When does a Dirac level dive? Critical couplings of the softened Coulomb field 1/(r + 0.3) in two dimensions

In the continuum in two dimensions (ħ = c = 1, unit mass), the radial Dirac equations are G′ + κG/r = (1 + E − V)F and F′ − κF/r = (1 − E + V)G. Here V = −ζf, with f = 1/(r + 0.3). For κ = −1/2, 1/2 and −3/2, bound the ζ at which the lowest level reaches the lower continuum, E = −1. Errors are relative to that ζ.

Bounds are rounded outwards (lower ones down, upper ones up). Errors come from the printed numbers.

At E = −1, eliminating F leaves the form ∫[(G′ + κG/r)²/(ζf) + (2 − ζf)G²] dr, which is positive until the level dives. Completing the square with any y(r) gives ζ ≥ inf L, where L = (2 + y′ − 2κy/r)/((1 + y²)f). Setting the form to zero for a trial G, with averages in G², gives ζ ≤ (1 + √(1 + PK))/P, with P = ⟨f⟩ and K = ⟨(G′/G + κ/r)²/f⟩. From a simple start, and with coefficients from convex optimization, each step adds the term that does best and can be rounded and proved in interval arithmetic, with near ties going to the shorter formula. A few of the others, picked by rank, are compared with it, using unrounded and uncertified optima. The tables give L at a few radii, the lower bound's error, and the time to round and prove it. Errors are measured from the middle of a validated node count's interval.

Take κ = −1/2.
1. With y = 0.6, L = (2 + 0.6/r)/(1.36f) ≥ 1.76, tightest at r ≈ 0.30.
2. Adding ln(1 + 5r) removes 96% of the error. That gain would be 93% as large with e^(−2r) and 38% with 1/(0.1 + r). With y = 0.004 + 0.53 ln(1 + 5r), y′ + y/r = 0.004/r + 0.53(ln(1 + 5r)/r + 5/(1 + 5r)) and L ≥ 2.263, tightest at r ≈ 0.041 and 0.48.
3. Adding r/(0.5 + r) removes 78% of the error. That gain would be 86% as large with r e^(−2r) and 13% with ln(1 + 20r). With y = 0.009 + 0.8 ln(1 + 5r) − 0.659r/(0.5 + r), y′ + y/r = 0.009/r + 0.8 ln(1 + 5r)/r + 4/(1 + 5r) − 2.636(1 + r)/(1 + 2r)² and L ≥ 2.2798, tightest at r ≈ 0.13 and 0.72.
4. Adding r/(4 + r²) removes 95% of the error. That gain would be 93% as large with r e^(−0.5r) and 47% with r/(0.1 + r). With y = 0.0002 + 0.97 ln(1 + 5r) − 0.9827r/(0.5 + r) − 0.35026r/(4 + r²), y′ + y/r = 0.0002/r + 0.97(ln(1 + 5r)/r + 5/(1 + 5r)) − 3.9308(1 + r)/(1 + 2r)² − 2.80208/(4 + r²)² and L ≥ 2.28442, tightest at r ≈ 0.22, 0.75 and 2.0.
A node count gives 2.284647 < ζ < 2.284648.
step | L(0.03) | L(0.16) | L(0.39) | L(0.84) | L(2) | error | time
1 | 5.34 | 1.94 | 1.80 | 2.28 | 3.89 | 23% | 10 ms
2 | 2.265 | 2.278 | 2.266 | 2.289 | 2.522 | 0.95% | 50 ms
3 | 2.3231 | 2.2800 | 2.2820 | 2.2806 | 2.3394 | 0.21% | 0.1 s
4 | 2.28460 | 2.28457 | 2.28465 | 2.28447 | 2.28443 | 0.010% | 0.2 s
G = √r e^(−1.8r) has P ≈ 1.39997 and K = ⟨1.8²/f⟩ = 2.772, so ζ ≤ 2.2924 (0.34%).

Take κ = 1/2.
1. With y = −0.6, L = (2 + 0.6/r)/(1.36f) ≥ 1.76, tightest at r ≈ 0.30.
2. Adding 1/√r removes 92% of the error. That gain would be 93% as large with r/(0.1 + r). With y = 1.16 − 1.016/√r, y′ − y/r = −1.16/r + 1.524/r^(3/2) and L ≥ 2.934, tightest at r ≈ 0.14 and 0.69.
3. Adding r/(0.1 + r) removes 71% of the error. That gain would be 88% as large with r e^(−2r). With y = 8.7 − 2.39/√r − 6.7r/(0.1 + r), y′ − y/r = −8.7/r + 3.585/r^(3/2) + 6.7r/(0.1 + r)² and L ≥ 3.002, tightest at r ≈ 0.27 and 0.99.
A node count gives 3.02927 < ζ < 3.02928.
step | L(0.04) | L(0.17) | L(0.43) | L(0.91) | L(2) | error | time
1 | 4.25 | 1.91 | 1.82 | 2.37 | 3.89 | 42% | 9 ms
2 | 3.397 | 2.944 | 2.984 | 2.975 | 3.770 | 3.1% | 90 ms
3 | 3.026 | 3.030 | 3.021 | 3.006 | 3.223 | 0.90% | 0.1 s
G = r^(3/2) e^(−2.8r) has P ≈ 1.10835 and K = ⟨(2/r − 2.8)²/f⟩ = 1582/375 ≈ 4.21867, so ζ ≤ 3.052 (0.75%). G = r^(5/2) e^(−7.1√r) has P ≈ 1.08464 and K = ⟨(3/r − 3.55/√r)²/f⟩ ≈ 3.91411, so ζ ≤ 3.0336 (0.14%).

Take κ = −3/2.
1. With y = 0.7, L = (2 + 2.1/r)/(1.49f) ≥ 3.31, tightest at r ≈ 0.56.
2. Adding ln(1 + 2r) removes 96% of the error. That gain would be 99% as large with 1/(1 + r). With y = 0.14 + 0.692 ln(1 + 2r), y′ + 3y/r = 0.42/r + 0.692(3 ln(1 + 2r)/r + 2/(1 + 2r)) and L ≥ 3.701, tightest at r ≈ 0.38 and 1.4.
3. Adding r/√(0.04 + r²) removes 82% of the error. That gain would be 87% as large with r e^(−10r). With y = 0.021 + 0.678 ln(1 + 2r) + 0.1298r/√(0.04 + r²), y′ + 3y/r = 0.063/r + 0.678(3 ln(1 + 2r)/r + 2/(1 + 2r)) + 0.649(4 + 75r²)/(1 + 25r²)^(3/2) and L ≥ 3.7141, tightest at r ≈ 0.40 and 1.1.
A node count gives 3.71701 < ζ < 3.71702.
step | L(0.1) | L(0.34) | L(0.63) | L(1.1) | L(2) | error | time
1 | 6.17 | 3.51 | 3.33 | 3.67 | 4.71 | 11% | 10 ms
2 | 4.161 | 3.703 | 3.709 | 3.705 | 3.718 | 0.43% | 60 ms
3 | 3.7170 | 3.7149 | 3.7158 | 3.7142 | 3.7419 | 0.078% | 0.2 s
G = r^(3/2) e^(−2.6r) has P ≈ 1.05741 and K = ⟨2.6²/f⟩ = 7.228, so ζ ≤ 3.7260 (0.24%). G = r^(5/2) e^(−6.9√r) has P ≈ 1.04611 and K = ⟨(1/r − 3.45/√r)²/f⟩ ≈ 7.03806, so ζ ≤ 3.7203 (0.088%).

The local and trial bounds alone prove that κ = −1/2 dives before κ = 1/2, and prove that κ = 1/2 dives before κ = −3/2.